Casimir bounds for Cr₁₆ as a Möbius ladder with 8 rungs

All 16 sites are Cr³⁺ (s = 3/2). H = Σ J Sᵢ·Sⱼ over 24 bonds (model values, cm⁻¹):
J = 4 on the path 1–2–…–16, 1–9, 1–16, 2–10, 3–11, 4–12, 5–13, 6–14, 7–15, 8–16
Bound E₀, the lowest of its 4.3×10⁹ energies, by splitting H into solvable pieces.

Bounds, including those in the coupled state's steps, are rounded outwards (lower ones down, upper ones up). Gaps, the slack and its shares come from the printed numbers.

If H is a sum of pieces, E₀ is at least the sum of their lowest eigenvalues. S(A) sums the spins on the sites A, so S(A)² = Σ s(s+1) + 2Σ Sᵢ·Sⱼ. Two such spins of sizes a and b, coupled to c (written a ⊗ b → c), have S(A)·S(B) = [c(c+1) − a(a+1) − b(b+1)]/2. Images are under the 32 symmetries generated by (1 2)(3 16)(4 15)(5 14)(6 13)(7 12)(8 11)(9 10) and (1 16 15 14 13 12 11 10 9 8 7 6 5 4 3 2).

Minimizing each bond, E₀ ≥ −24×4×(3/2)×(3/2 + 1) = −360. That would need S₁·S(2,9,16) = −3×3.75 = −11.25, below its minimum −8.25.

A star is a site with some of its neighbours. A linear program shares the couplings among stars:
  2 S₁·S(2,9,16) ≥ −2×(3/2)×(9/2 + 1) = −16.5 [16 images]
Pairs in several pieces get their full J: 2×2 = 4 on 1–2, 1–9 (and pairs equivalent by symmetry). So E₀ ≥ −16×16.5 = −264. Bicliques such as S(1,8)·S(9,16) gain nothing.

Any state's mean energy bounds E₀ from above. A collinear state with 2, 4, 6, 8, 9, 11, 13, 15 down frustrates 1–16, 8–9 and gives −22×9 + 2×9 = −180. In a coupled state Sᵢ acts as gᵢS(A) (projection theorem), with g = 1 at first. Joining A to B adds the energy K times the product S(A)·S(B), where K = Σ J gᵢgⱼ over the bonds between them:
  Align S(1,8) to 3: g = 1/2.
  Align S(2,11) to 3: g = 1/2.
  Align S(3,12) to 3: g = 1/2.
  Align S(4,13) to 3: g = 1/2.
  Align S(5,14) to 3: g = 1/2.
  Align S(6,15) to 3: g = 1/2.
  S(6,15) with S₇, 3 ⊗ 3/2 → 3/2: product (3.75 − 12 − 3.75)/2 = −6, K = 2×4×(1/2) = 4, energy −24; g scales by (12 − 6)/3.75 = 8/5 and −3/5.
  S(1,8) with S₁₆, 3 ⊗ 3/2 → 3/2: product (3.75 − 12 − 3.75)/2 = −6, K = 2×4×(1/2) = 4, energy −24; g scales by (12 − 6)/3.75 = 8/5 and −3/5.
  S(5,14) with S(6,7,15), 3 ⊗ 3/2 → 3/2: product (3.75 − 12 − 3.75)/2 = −6, K = 3×4×(1/2)×(4/5) = 4.8, energy −28.8; g scales by (12 − 6)/3.75 = 8/5 and −3/5.
  S(1,8,16) with S₁₀, 3/2 ⊗ 3/2 → 3: product (12 − 3.75 − 3.75)/2 = 2.25, K = 0, energy 0; g scales by 1/2 and 1/2.
  S(1,8,10,16) with S₉, 3 ⊗ 3/2 → 3/2: product (3.75 − 12 − 3.75)/2 = −6, K = 2×4×(2/5) + 4×(1/2) = 5.2, energy −31.2; g scales by (12 − 6)/3.75 = 8/5 and −3/5.
  S(4,13) with S(5,6,7,14,15), 3 ⊗ 3/2 → 3/2: product (3.75 − 12 − 3.75)/2 = −6, K = 3×4×(1/2)×(4/5) = 4.8, energy −28.8; g scales by (12 − 6)/3.75 = 8/5 and −3/5.
  S(1,8,9,10,16) with S(2,11), 3/2 ⊗ 3 → 3/2: product (3.75 − 3.75 − 12)/2 = −6, K = 4×(1/2)×(16/25) + 2×4×(1/2)×(4/5) = 4.48, energy −26.88; g scales by (3.75 − 6)/3.75 = −3/5 and 8/5.
  S(1,2,8,9,10,11,16) with S(4,5,6,7,13,14,15), 3/2 ⊗ 3/2 → 3: product (12 − 3.75 − 3.75)/2 = 2.25, K = 4×(−48/125)×(−27/125) + 4×(36/125)×(36/125) < 0.664, energy < 1.50; g scales by 1/2 and 1/2.
  S(1,2,4…11,13,14,15,16) with S(3,12), 3 ⊗ 3 → 0: product (0 − 12 − 12)/2 = −12, K = 6×4×(2/5)×(1/2) = 4.8, energy −57.6.
So E₀ ≤ −2×24 − 2×28.8 − 31.2 − 26.88 + 1.50 − 57.6 = −219.78, with S = 0.

method | certified E₀ | relative gap to −245.07
24 bonds | ≥ −360.00 | 47%
+ 64 stars | ≥ −264.00 | 7.7%
+ 8 bicliques | ≥ −264.00 | 7.7%
+ mixtures of S(A)², S(B)², S(A)·S(B) on pairs, ≤ 6 connected sites, stars or bicliques (<0.1 s) | ≥ −264.00 | 7.7%
SDP, ⟨O†O⟩ ≥ 0 for O linear in the spins (8 moments, <0.1 s) | ≥ −341.74 | 39%
SDP, O quadratic (284 moments, 0.5 s) | ≥ −248.16 | 1.3%
collinear | ≤ −180.00 | 27%
coupled | ≤ −219.78 | 10%
matrix-product state (80 multiplets kept, S = 0, 2 s) | ≤ −245.07 | 0

Uncertified ⟨Sᵢ·Sⱼ⟩, averaged over images, in the matrix-product state (coupled state in brackets): −2.46 (−2.16) on 1–2, −2.74 (−2.55) on 1–9. The last split's slack, −245.07 + 264 = 18.93, divides among its pieces by how far their means in that state (from unrounded correlations) exceed their minima:
piece | mean | minimum | share with images
2 S₁·S(2,9,16) | −15.317 | −16.5 | 100%